Lower bounds from smaller clusters, for charges (−3, +4, +1, −2) of masses (2, 1.5, 1.5, 1)

Four point charges move in continuous three-dimensional space, with H = Σ pᵢ²/2mᵢ + Σᵢ<ⱼ qᵢqⱼ/rᵢⱼ and ħ = 1. Particles 1 to 4 have charges −3, +4, +1, −2 and masses 2, 1.5, 1.5, 1. E is the bottom of the spectrum, at zero total momentum. Labels such as 12 name groups of particles. Bound E by splitting H.

Bounds are rounded outwards (lower ones down, upper ones up). Gaps, and percentages of them, come from the printed numbers.

If H is split into pieces, E is at least the sum of their ground energies. An attraction −g/r with kinetic energy νk²/2, where the momentum k is conjugate to the separation, has the ground energy −g²/(2ν). An isolated pair has ν = 1/mᵢ + 1/mⱼ:
attracting pairs | g | ν | energy alone
12 | 12 | 7/6 | −432/7
13 | 3 | 7/6 | −27/7
24 | 8 | 5/3 | −19.2
34 | 2 | 5/3 | −1.2

Drop the repulsions (14, 23) and divide each particle's kinetic energy equally among its attractions. Rounded down, the pairs get ν₁₂ = ν₁₃ = 7/12; ν₂₄ = ν₃₄ = 5/6, so E ≥ −½[144/(7/12) + 9/(7/12) + 64/(5/6) + 4/(5/6)] ≥ −171.95. Better, particle 1 gives all to 12; 2 gives all to 12; 3 gives 0.6 to 13 and 0.4 to 34; 4 gives all to 24. Then ν₁₂ = 7/6; ν₁₃ = 0.4; ν₂₄ = 1; ν₃₄ = 4/15, and E ≥ −½[144/(7/6) + 9/0.4 + 64/1 + 4/(4/15)] ≥ −112.47.

At zero total momentum p₁ can be eliminated, and any combination Σcₙpₙ with cⱼ − cᵢ = 1 (and c₁ = 0) is conjugate to the separation of i and j. A semidefinite program picks
k₁₂ = p₂ + 0.43p₃ + 0.57p₄, ν₁₂ = 1.133
k₁₃ = 0.07p₂ + p₃ + 0.18p₄, ν₁₃ = 0.684
k₂₄ = −0.13p₂ + 0.18p₃ + 0.87p₄, ν₂₄ = 1.384
k₃₄ = 0.02p₂ − 0.66p₃ + 0.34p₄, ν₃₄ = 0.509
To three decimals, Σνk² is 1.16p₂² + 1.16p₃² + 1.497p₄² + 0.992p₂·p₃ + 1.003p₂·p₄ + 1.007p₃·p₄, and twice the kinetic energy is 1.167p₂² + 1.167p₃² + 1.5p₄² + p₂·p₃ + p₂·p₄ + p₃·p₄. Unrounded, the latter minus the former is positive semidefinite. So E ≥ −½[144/1.133 + 9/0.684 + 64/1.384 + 4/0.509] ≥ −97.18.

A triple can also keep part of a repulsion. Each takes a positive part of the kinetic form, which fixes its three ν (rounded here, with their shares of the isolated values; the rest of each is spent in triples that lack that pair). Its energy is at least inf (hφ)/φ for its Hamiltonian h and any φ > 0 (Barta). Here log φ is a polynomial of 255 terms in compactified distances, and Bernstein expansions verify the infimum. With optimized shares:
123: potential −3/r₁₂ − 3/r₁₃ + 2.96/r₂₃, with ν₁₂ = 0.2922 (25%), ν₁₃ = 0.4315 (37%), ν₂₃ = 0.1884 (14%). Its pair 12 alone would have −15.40, and the triple is above −15.473.
124: potential −9/r₁₂ − 7.2/r₂₄ + 6/r₁₄, with ν₁₂ = 0.8745 (75%), ν₂₄ = 1.2479 (75%), ν₁₄ = 0.9540 (64%). Its pair 12 alone would have −46.31, and the triple is above −47.567.
234: potential −0.8/r₂₄ − 2/r₃₄ + 1.04/r₂₃, with ν₂₄ = 0.3897 (23%), ν₃₄ = 1.3420 (81%), ν₂₃ = 0.4333 (32%). Its pair 34 alone would have −1.490, and the triple is above −1.499.
No attraction goes to 134. So E ≥ −15.473 − 47.567 − 1.499 ≥ −64.54.

From above, 200 correlated Gaussians give E ≤ −64.07, in ball arithmetic. Relative to that energy:
pieces | E ≥ | gap | seconds
pairs, equal shares | −171.95 | 168% | –
pairs, tuned shares | −112.47 | 76% | –
pairs, mixed momenta | −97.18 | 52% | 0.04
triples | −64.54 | 0.73% | 61
Thus −64.54 ≤ E ≤ −64.07, from the row for triples. Triples close 99% of the gap that pairs leave.

The rest is uncertified. The triples' own trial energies add up to −64.31, so up to about 49% of their gap comes from bounding them, and the rest from the splitting. With the repulsions dropped, the best triples would give about −95.5. In the Gaussian state the repulsion is 10.3 (14) and 3.33 (23), or 41% of the pairs' gap of 33.11. Each triple's mean in that state exceeds its bound. The last column is the loss, relative to |E|, of the best splitting without that triple and its copies.
triple | mean | excess, over all copies | loss without it
123 | −15.302 | 0.171 | 6.7%
124 | −47.368 | 0.199 | 32%
234 | −1.408 | 0.091 | 1.7%

The relaxations' optimal ⟨1/r⟩, beside the Gaussian state's:
pairs | coupling | pairs' optimum | triples' optimum | Gaussians
12 | −12 | 10.6 | 10 | 10.2
13 | −3 | 4.39 | 0.98 | 0.838
14 | +6 | dropped | 1.8 | 1.72
23 | +4 | dropped | 0.90 | 0.833
24 | −8 | 5.78 | 1.9 | 1.83
34 | −2 | 3.93 | 1.2 | 1.01